Two-electron density-matrix bounds for 1,2-difluoroethane (FCH₂CH₂F) with C1–H1 at 2.2 Å, (4e, 4o)

The model geometry is C2h, with these bond lengths in Å: C1–F1, C2–F2 1.37; C1–C2 1.53; C1–H1, C1–H2, C2–H3, C2–H4 1.09. Angles: F1–C1–C2 109°, H1–C1–C2 111°. Dihedrals: H1–C1–C2–F2 −62°, F1–C1–C2–F2 180°. From there C1–H1 is set to 2.2 Å, the pieces moving rigidly. H is the Coulomb Hamiltonian of 4 electrons in the 4 natural orbitals of a singlet CASSCF/6-31G solution, with 15 inner orbitals kept full. This finite model is defined by its integrals in double precision, and its lower bounds say nothing about the continuum.

Orbitals (main atomic weights):
1: σ(C1–F1); F1 2p 70%, C1 2p 23%
2: σ(C1–H1); H1 1s 50%, C1 2p 39%
3: σ*(C1–H1); H1 1s 49%, C1 2p 38%
4: σ*(C1–F1); C1 2p 48%, F1 2p 23%, non-valence 10%

The determinant Φ with occupations |2200⟩ lies at −276.6442 hartree. E is H's lowest singlet eigenvalue, in millihartree (mEh) from there, and −E will be called the correlation energy. How closely does each positivity condition bound E, and what does it forbid?

Energy bounds are rounded outwards (lower ones down, upper ones up). The gaps and percentages that follow come from the printed numbers, and are rounded up where marked ≤ and down where marked ≥.

⟨H⟩ is linear in the one- and two-electron density matrices (the moments), so its minimum under conditions that every state obeys is a lower bound, here certified in interval arithmetic. The minimizing moments are called the optimum. With annihilators a, occupations n = a†a and their total N, ⟨B†B⟩ ≥ 0 for any linear combination B of monomials aa (D), a†a† (Q) or a†a (G). For aaa (T1) or a†aa (T2), the three-electron terms cancel in ⟨B†B + BB†⟩ ≥ 0. The moments are spin-invariant, and obey the sum rules ⟨X(N − 4)⟩ = ⟨XS_z⟩ = 0 for X = 1 or a†a. So the 4 electrons form 3 singlet and 3 triplet pairs, as do the 4 holes. The 86 distinct moments fill blocks of these sizes.
operators | size
D, Q, spin 0 | 10
D, Q, spin 1 | 6
G, spin 0 | 16
G, spin 1 | 16
T1, spin 1/2 | 20
T1, spin 3/2 | 4
T2, spin 1/2 | 64
T2, spin 3/2 | 24

H couples Φ by V = 180 mEh to a function with occupations |2020⟩ that lies Δ = 331 above it, so those two alone reach about Δ/2 − √(V² + Δ²/4) = −79. Full CI (20 singlet functions) gives a state Ψ with the leading weights |2200⟩ 0.8288, |2020⟩ 0.1577, |0202⟩ 0.0101, |0022⟩ 0.0019, |1111⟩ 0.0007, |0211⟩ 0.0005 and occupations 1.974, 1.680, 0.321, 0.026. Ψ proves E ≤ −105.6920 and is numerically exact, so a lower bound's gap to that is its own slack. Among cheaper upper bounds, CISD (15 functions) gives −100.8 and CISDT (19 functions) gives −101.1.

In the ladder, Pauli caps each spin orbital at one electron. An eigenvalue is the least value of a condition's mean square over B with coefficients of norm 1, and the last column has those below −10⁻⁵ of the next two conditions, at each optimum.
conditions | E ≥ | gap | gap over −E | seconds | eigenvalues
D | −792 | 686.308 | 649% | 0.01 | Q −1.0, G −2.0
D+Pauli | −792 | 686.308 | 649% | 0.01 | Q −1.0, G −2.0
DQ | −139.7 | 34.008 | 32% | 0.01 | G −0.23, T1 −0.12
DG | −107.311 | 1.619 | 1.5% | 0.01 | Q −0.029, T1 −0.027
DQG | −106.754 | 1.062 | 1.0% | 0.02 | T1 −0.0028, T2 −0.0047
DQG+T1 | −105.7641 | 0.0721 | 0.068% | 0.02 | T2 −0.00053
DQG+T2 | −105.6921 | 0.0001 | ≤ 0.000095% | 0.07 | –
DQG+T1+T2 | −105.6921 | 0.0001 | ≤ 0.000095% | 0.07 | –

The D+Pauli optimum violates Q, for example on orbital 1 [σ(C1–F1)]. For B = a†₁↑a†₁↓, B†B = (1−n₁↑)(1−n₁↓) = 1 − n₁↑ − n₁↓ + n₁↑n₁↓ has the mean 0.013 in Ψ, but −0.962 in that optimum. In all, Q closes 95% of the D+Pauli gap. Imposing this inequality alone gives E ≥ −321, or 72% of the gain from Q.

The DQ optimum violates G, for example on orbitals 1 [σ(C1–F1)], 2 [σ(C1–H1)], 3 [σ*(C1–H1)] and 4 [σ*(C1–F1)]. Take B₁ = a†₃↑a₂↑, B₂ = a†₂↓a₃↓ and B₃ = a†₁↑a₄↑.
rounded mean of | Ψ | DQ
B₁†B₁ = n₂↑(1−n₃↑) = n₂↑ − n₂↑n₃↑ | 0.839 | 0.842
B₂†B₂ = (1−n₂↓)n₃↓ = n₃↓ − n₂↓n₃↓ | 0.160 | 0.158
B₃†B₃ = (1−n₁↑)n₄↑ = n₄↑ − n₁↑n₄↑ | 0.013 | 0.027
B₁†B₂ = a†₂↑a₃↑a†₂↓a₃↓ = a†₂↑a†₂↓a₃↓a₃↑ | −0.366 | −0.372
B₁†B₃ = a†₂↑a₃↑a†₁↑a₄↑ = −a†₁↑a†₂↑a₄↑a₃↑ | −0.003 | −0.140
B₂†B₃ = a†₃↓a₂↓a†₁↑a₄↑ = −a†₁↑a†₃↓a₄↑a₂↓ | 0.001 | −0.020
For B = B₁ + 2B₂ + 2B₃, the last column gives ⟨B†B⟩ = 0.842 + 4×0.158 + 4×0.027 − 4×0.372 − 4×0.140 − 8×0.020 = −0.626, against 0.063 in Ψ. In all, G closes 97% of the DQ gap. Imposing this 3×3 block alone gives E ≥ −120.00, or 60% of the gain from G.

The DG optimum violates Q, for example on orbitals 1 [σ(C1–F1)], 2 [σ(C1–H1)] and 3 [σ*(C1–H1)]. Take B₁ = a†₃↑a†₃↓, B₂ = a†₂↑a†₂↓ and B₃ = a†₁↑a†₁↓.
rounded mean of | Ψ | DG
B₁†B₁ = (1−n₃↑)(1−n₃↓) = 1 − n₃↑ − n₃↓ + n₃↑n₃↓ | 0.839 | 0.839
B₂†B₂ = (1−n₂↑)(1−n₂↓) = 1 − n₂↑ − n₂↓ + n₂↑n₂↓ | 0.160 | 0.160
B₃†B₃ = (1−n₁↑)(1−n₁↓) = 1 − n₁↑ − n₁↓ + n₁↑n₁↓ | 0.013 | 0.014
B₁†B₂ = a₃↓a₃↑a†₂↑a†₂↓ = a†₂↑a†₂↓a₃↓a₃↑ | −0.366 | −0.366
B₁†B₃ = a₃↓a₃↑a†₁↑a†₁↓ = a†₁↑a†₁↓a₃↓a₃↑ | −0.003 | −0.018
B₂†B₃ = a₂↓a₂↑a†₁↑a†₁↓ = a†₁↑a†₁↓a₂↓a₂↑ | 0.002 | −0.022
For B = B₁ + 2B₂ + 2B₃, the last column gives ⟨B†B⟩ = 0.839 + 4×0.160 + 4×0.014 − 4×0.366 − 4×0.018 − 8×0.022 = −0.177, against 0.071 in Ψ. In all, Q closes 34% of the DG gap. Imposing this 3×3 block alone gives E ≥ −107.101, or 38% of the gain from Q. All of Q on these 3 orbitals gives E ≥ −106.878, or 78% of that gain.

The DQG optimum violates T1, for example on orbitals 1 [σ(C1–F1)], 2 [σ(C1–H1)], 3 [σ*(C1–H1)] and 4 [σ*(C1–F1)]. Take B₁ = a₄↑a₂↓a₂↑ and B₂ = a₃↑a₂↑a₁↓ (braces are anticommutators).
rounded mean of | Ψ | DQG
{B₁†, B₁} = n₂↑n₂↓n₄↑ + (1−n₂↑)(1−n₂↓)(1−n₄↑) = 1 − n₂↑ − n₂↓ − n₄↑ + n₂↑n₂↓ + n₂↑n₄↑ + n₂↓n₄↑ | 0.1681 | 0.1680
{B₂†, B₂} = n₁↓n₂↑n₃↑ + (1−n₁↓)(1−n₂↑)(1−n₃↑) | 0.0004 | 0.0001
{B₁†, B₂} = −[n₂↑ + (1−n₂↑)]a†₂↓a†₄↑a₃↑a₁↓ = −a†₂↓a†₄↑a₃↑a₁↓ | 0.0058 | 0.0115
In the last column the cross term's size exceeds the Cauchy–Schwarz limit √(0.1680×0.0001) = 0.0041. For B = B₁ − 10B₂, ⟨B†B + BB†⟩ = 0.1680 + 100×0.0001 − 20×0.0115 = −0.0520, against 0.0921 in Ψ. In all, T1 closes 93% of the DQG gap. Imposing this 2×2 block alone gives E ≥ −106.568, or 19% of the gain from T1.

The DQG optimum violates T2, for example on orbitals 1 [σ(C1–F1)], 2 [σ(C1–H1)], 3 [σ*(C1–H1)] and 4 [σ*(C1–F1)]. Take B₁ = a†₁↓a₄↓a₂↑ and B₂ = a†₁↓a₃↓a₁↑.
rounded mean of | Ψ | DQG
{B₁†, B₁} = (1−n₁↓)n₂↑n₄↓ + n₁↓(1−n₂↑)(1−n₄↓) = n₁↓ − n₁↓n₂↑ − n₁↓n₄↓ + n₂↑n₄↓ | 0.1681 | 0.1681
{B₂†, B₂} = n₁↑(1−n₁↓)n₃↓ + (1−n₁↑)n₁↓(1−n₃↓) | 0.0004 | 0.0001
{B₁†, B₂} = [(1−n₁↓) + n₁↓]a†₂↑a†₄↓a₃↓a₁↑ = a†₂↑a†₄↓a₃↓a₁↑ | −0.0058 | −0.0115
In the last column the cross term's size exceeds the Cauchy–Schwarz limit √(0.1681×0.0001) = 0.0041. For B = B₁ + 10B₂, ⟨B†B + BB†⟩ = 0.1681 + 100×0.0001 − 20×0.0115 = −0.0519, against 0.0921 in Ψ. In all, T2 closes 99.99% of the DQG gap. Imposing this 2×2 block alone gives E ≥ −106.687, or 6.3% of the gain from T2.

T2 closes 99.9% of the DQG+T1 gap. Its eigenvalue −0.00053 at that optimum belongs to B = 0.41 n₄↑a₁↑ + 0.40 n₄↓a₁↑ + 0.33 n₃↓a₂↑ + 0.33 n₃↑a₂↑ − 0.32 a†₂↓a₃↓a₃↑ + …

The optima's moments, here and above, are uncertified. In this selection, n with no arrow counts both spins.
rounded mean of | Ψ | DQG+T1+T2 | DQG+T1 | DQG | DQ
n₁ | 1.974 | 1.974 | 1.974 | 1.973 | 1.945
n₂ | 1.680 | 1.680 | 1.680 | 1.679 | 1.684
n₃ | 0.321 | 0.321 | 0.320 | 0.321 | 0.316
n₄ | 0.026 | 0.026 | 0.026 | 0.027 | 0.055
a†₃↑a†₃↓a₂↓a₂↑ | −0.366 | −0.366 | −0.366 | −0.366 | −0.372
a†₄↑a†₄↓a₁↓a₁↑ | −0.109 | −0.109 | −0.109 | −0.111 | −0.176

So −105.6921 ≤ E ≤ −105.6920. CISD provably holds at least 100.8/106.754 ≥ 94.4% of the correlation energy by DQG, and 100.8/105.6921 ≥ 95.3% by DQG+T1+T2.